Counting the levels of the sech well

In the continuum in three dimensions, H = −∇² + V(r) (ħ = 1, mass ½), with V(r) = −120 sech(r). For E = −8, −30 and −50, limit the number N(ℓ) of levels below E with angular momentum ℓ, and the total Σ(2ℓ + 1)N(ℓ).

Limits and their constants are rounded outwards to the digits shown (lower ones down, upper ones up), before being turned into whole counts. The tables' limits and the percentages come from the printed numbers.

In t = ln r, N(ℓ) counts the levels of −d²/dt² − q below −λ², where λ = ℓ + ½ and q = r²(E − V). At E = −8, q = 120r² sech(r) − 8r², which peaks at r ≈ 1.7 and vanishes at 3.40. As q ≤ 99.53 ≤ 10.5², only ℓ ≤ 9 can count (Hardy). Each nodal interval needs its own share of ∫q₊^p dt, where q₊ = max(q, 0) (Bargmann for p = 1, otherwise Glaser–Martin–Grosse–Thirring):
∫q₊ dt ≈ 138.361, times 1/2, gives N ≤ 69.19/λ
∫q₊² dt ≈ 9685.34, times 3/16, gives N ≤ 1817/λ³
∫q₊⁴ dt ≈ 6.8038×10⁷, times 945/8192, gives N ≤ 7849000/λ⁷
∫√q₊ dt ≈ 20.270, times 2/π, gives N ≤ 12.91, as V is monotonic (Calogero–Cohn)
Solvable wells in t, with y ∝ r^b, give both limits. Morse's c + A(2y − y²) has ⌈(√A − √(λ² − c))/|b| − ½⌉ levels. Pöschl and Teller's c + Ay/(1 + y)² has ⌈(√(A + b²/4) − 2√(λ² − c))/b − ½⌉ levels. A negative count means none. Interval arithmetic proves:
(a) Aimed at ℓ = 6, y = r/1.7 allows q ≥ −63.23 + 160(2y − y²), so N ≥ ⌈12.149 − √(λ² + 63.23)⌉.
(b) Aimed at ℓ = 0, y = (r/1.9)^(3/2) allows q ≥ −2.18 + 96(2y − y²), so N ≥ ⌈6.031 − 2√(λ² + 2.18)/3⌉.
(c) Aimed at ℓ = 6, y = (r/1.6)³ allows q ≤ 18.63 + 348y/(1 + y)², so N ≤ ⌈5.739 − 2√(λ² − 18.63)/3⌉ for λ² > 18.63.
(d) Aimed at ℓ = 0, y = (r/1.3)^(5/2) allows q ≤ 0.2 + 560y/(1 + y)², so N ≤ ⌈8.979 − 4√(λ² − 0.2)/5⌉.
The table has the three integral limits that depend on λ, which are to be rounded down, and the lettered ones, which are to be rounded up. Then come the range that all the limits prove, Calogero and Cohn's included, and the true N from a validated node count.
ℓ | p=1 | p=2 | p=4 | (a) | (b) | (c) | (d) | proved | N
0 | 138.4 | 14600 | 1010000000 | 4.18 | 4.99 | none | 8.81 | 5–9 | 6
1 | 46.2 | 539 | 460000 | 4.05 | 4.62 | none | 7.84 | 5–8 | 6
2 | 27.7 | 117 | 12900 | 3.81 | 4.09 | none | 7.02 | 5–8 | 5
3 | 19.8 | 42.4 | 1220 | 3.46 | 3.49 | none | 6.21 | 4–7 | 5
4 | 15.4 | 19.94 | 211 | 3.01 | 2.87 | 4.90 | 5.40 | 4–5 | 4
5 | 12.6 | 10.93 | 51.6 | 2.48 | 2.23 | 3.47 | 4.60 | 3–4 | 3
6 | 10.7 | 6.62 | 16.1 | 1.87 | 1.58 | 2.50 | 3.80 | 2–3 | 3
7 | 9.23 | 4.31 | 5.89 | 1.21 | 0.93 | 1.65 | 2.99 | 2 | 2
8 | 8.14 | 2.96 | 2.45 | 0.50 | 0.27 | 0.86 | 2.19 | 1 | 1
9 | 7.29 | 2.12 | 1.13 | −0.24 | −0.38 | 0.10 | 1.39 | 0–1 | 0
The total, 239, is bracketed by 5 + 15 + 25 + 28 + 36 + 33 + 26 + 30 + 17 = 215 and 9 + 24 + 40 + 49 + 45 + 44 + 39 + 30 + 17 + 19 = 316. For ℓ ≤ 9, Bargmann alone allows 1345, and all the integrals 601. Numerically, as λ rises from ½, N drops at λ ≈ 1.82, 3.54, 5.13, 6.62, 8.02 and 9.34. These have Σλ ≈ 34.47 and Σλ³ ≈ 1806, which are 50% and 99% of their Lieb–Thirring limits, 69.19 and 1817.

At E = −30, q = 30r²(4 sech(r) − 1), which peaks at r ≈ 1.2 and vanishes at 2.06. As q ≤ 52.42 ≤ 7.5², only ℓ ≤ 6 can count. The integrals are about 62.969, 2274.4, 4377900 and 13.089, so N ≤ 31.49/λ, 426.5/λ³, 505100/λ⁷ and 8.34.
(a) Aimed at ℓ = 4, y = r/1.2 allows q ≥ −49.83 + 99(2y − y²), so N ≥ ⌈9.449 − √(λ² + 49.83)⌉.
(b) Aimed at ℓ = 0, y = (r/1.3)^(3/2) allows q ≥ −3.1 + 51(2y − y²), so N ≥ ⌈4.260 − 2√(λ² + 3.1)/3⌉.
(c) Aimed at ℓ = 4, y = (r/1.1)⁴ allows q ≤ 10.85 + 212y/(1 + y)², so N ≤ ⌈3.175 − √(λ² − 10.85)/2⌉ for λ² > 10.85.
(d) Aimed at ℓ = 0, y = r^(5/2) allows q ≤ 0.13 + 248y/(1 + y)², so N ≤ ⌈5.820 − 4√(λ² − 0.13)/5⌉.
ℓ | p=1 | p=2 | p=4 | (a) | (b) | (c) | (d) | proved | N
0 | 62.98 | 3420 | 64700000 | 2.37 | 3.03 | none | 5.55 | 4–6 | 4
1 | 20.994 | 127 | 29600 | 2.23 | 2.71 | none | 4.66 | 3–5 | 3
2 | 12.6 | 27.3 | 828 | 1.96 | 2.22 | none | 3.85 | 3–4 | 3
3 | 8.998 | 9.95 | 78.6 | 1.56 | 1.64 | 2.59 | 3.04 | 2–3 | 2
4 | 6.998 | 4.69 | 13.6 | 1.07 | 1.03 | 1.65 | 2.24 | 2 | 2
5 | 5.73 | 2.57 | 3.32 | 0.50 | 0.41 | 0.98 | 1.43 | 1 | 1
6 | 4.85 | 1.56 | 1.04 | −0.15 | −0.23 | 0.38 | 0.63 | 0–1 | 0
The total, 71, is bracketed by 4 + 9 + 15 + 14 + 18 + 11 = 71 and 6 + 15 + 20 + 21 + 18 + 11 + 13 = 104.

At E = −50, q = 120r² sech(r) − 50r², which peaks at r ≈ 0.98 and vanishes at 1.52. As q ≤ 27.81 ≤ 5.5², only ℓ ≤ 4 can count. The integrals are about 31.306, 593.37, 319220 and 9.0646, so N ≤ 15.66/λ, 111.3/λ³, 36830/λ⁷ and 5.78.
(a) Aimed at ℓ = 3, y = (r/0.98)^(3/2) allows q ≥ −6.34 + 34(2y − y²), so N ≥ ⌈3.387 − 2√(λ² + 6.34)/3⌉.
(b) Aimed at ℓ = 0, y = r² allows q ≥ 27(2y − y²), so N ≥ ⌈2.098 − λ/2⌉.
(c) Aimed at ℓ = 3, y = (r/0.9)⁴ allows q ≤ 6.98 + 92y/(1 + y)², so N ≤ ⌈1.950 − √(λ² − 6.98)/2⌉ for λ² > 6.98.
(d) Aimed at ℓ = 0, y = (r/0.83)^(5/2) allows q ≤ 0.11 + 120y/(1 + y)², so N ≤ ⌈3.911 − 4√(λ² − 0.11)/5⌉.
ℓ | p=1 | p=2 | p=4 | (a) | (b) | (c) | (d) | proved | N
0 | 31.4 | 891 | 4720000 | 1.67 | 1.84 | none | 3.62 | 2–4 | 3
1 | 10.5 | 32.98 | 2160 | 1.43 | 1.34 | none | 2.75 | 2–3 | 2
2 | 6.27 | 7.13 | 60.4 | 1.02 | 0.84 | none | 1.93 | 2 | 2
3 | 4.48 | 2.60 | 5.73 | 0.51 | 0.34 | 0.81 | 1.13 | 1 | 1
4 | 3.48 | 1.23 | 0.99 | −0.06 | −0.16 | 0.13 | 0.33 | 0 | 0
The total, 26, is bracketed by 2 + 6 + 10 + 7 = 25 and 4 + 9 + 10 + 7 = 30.